A one-dimensional complex A₂B with contact forces

The real line holds two bosons A of mass 2 and charge −1 and one particle B of mass 3 and charge 6. H = Σpᵢ²/2mᵢ + Σgᵢⱼδ(xᵢ − xⱼ) over three pairs (ħ = 1), with the charges' products g(AA) = 1 and g(AB) = −6. Is A₂B stable, and where is the bottom E of its spectrum?

Decimal bounds, including those on the margin of stability, are rounded outwards (lower ones down, upper ones up). Percentages come from the printed bounds.

A pair of reduced mass μ has the cusp exp(−κ|x|), with κ = −μg: κ(AA) = −1 × 1 = −1 and κ(AB) = 6 × 6/5 = 36/5. So AB is bound at −½ × 36/5 × 6 = −108/5.

Hall–Post: the internal kinetic energy is the sum of the pairs' relative ones with weights (mᵢ + mⱼ)/7, and each weight divides that pair's energy. Dropping the AA repulsion leaves E ≥ −2 × (108/5)/(5/7) = −1512/25 = −60.4800.

Barta: E is at least the least Hψ/ψ of any positive ψ. The product ψ of the three cusps cancels every δ, and decays in each gap at the rate a = Σκ of the pairs spanning it. With vᵢ = −∂ᵢ ln ψ/mᵢ, the two orderings up to reflection have
ordering | a | v | Hψ/ψ = −Σ½mv² | probability
AAB | 31/5, 72/5 | −31/10, −41/10, 24/5 | −961/100 − 1681/100 − 864/25 = −3049/50 | 31/67
ABA | 31/5, 31/5 | −31/10, 0, 31/10 | −961/100 − 961/100 = −961/50 | 36/67
The least value, in AAB, proves E ≥ −3049/50 = −60.9800. The probabilities go as 1/Πa, halved for ABA with no separate mirror image, and averaging gives E ≤ −25823/670 ≤ −38.5417.

The v need not be a gradient. Squaring ∂ᵢ + mᵢvᵢ proves E ≥ −max Σ½mv² whenever the separation speeds of two neighbours, before and after their exchange, add up to at least −2g: −2 for AA and 12 for AB. The optimum rounds to this, with v reversed and negated in mirror images.
ordering | v | Σ½mv²
AAB | −2.47, −3.47, 3.96 | 41.6642
ABA | −4.57, 0, 4.57 | 41.7698
In AAB, for instance, AA has 2 × (−1) = −2 and AB has 7.43 + 4.57 = 12 with ABA. Hence E ≥ −41.7698.

For an upper bound, let the rate in a gap depend freely on the two groups that it separates: a = 7.3 for A–AB and 13.3 for B–A₂.
ordering | probability | v | Σ½mv² | contacts Σga
AAB | 0.5233 | −3.65, −3, 133/30 | 51.80 | 7.3 − 79.8 = −72.5
ABA | 0.4767 | −3.65, 0, 3.65 | 26.65 | −43.8 − 43.8 = −87.6
The unrounded entries give E ≤ −39.8874, and sums of 3, 8 and 24 such functions, with identical particles told apart and then symmetrized, give −40.3482, −40.4593 and −40.4771 (0.66 s).

Against E ≤ −40.4771, relative gaps are 49% for Hall–Post, 51% for Barta and 3.0% for the unrounded v, whose bound is −41.7059 (5 ms). Dropping the AA repulsion lowers that to −45.082. Uncertified, the optimum's multipliers (and the trial state) give probability 0.606 (0.551) to AAB and 0.394 (0.449) to ABA, while ⟨δ⟩ is 2.99 (3.58) for AA and 7.20 (7.04) for AB.

Thresholds are −108/5 for A + AB and 0 for B + A₂. So A₂B is stable, by at least 18.8771 and at most 20.1059, against A + AB.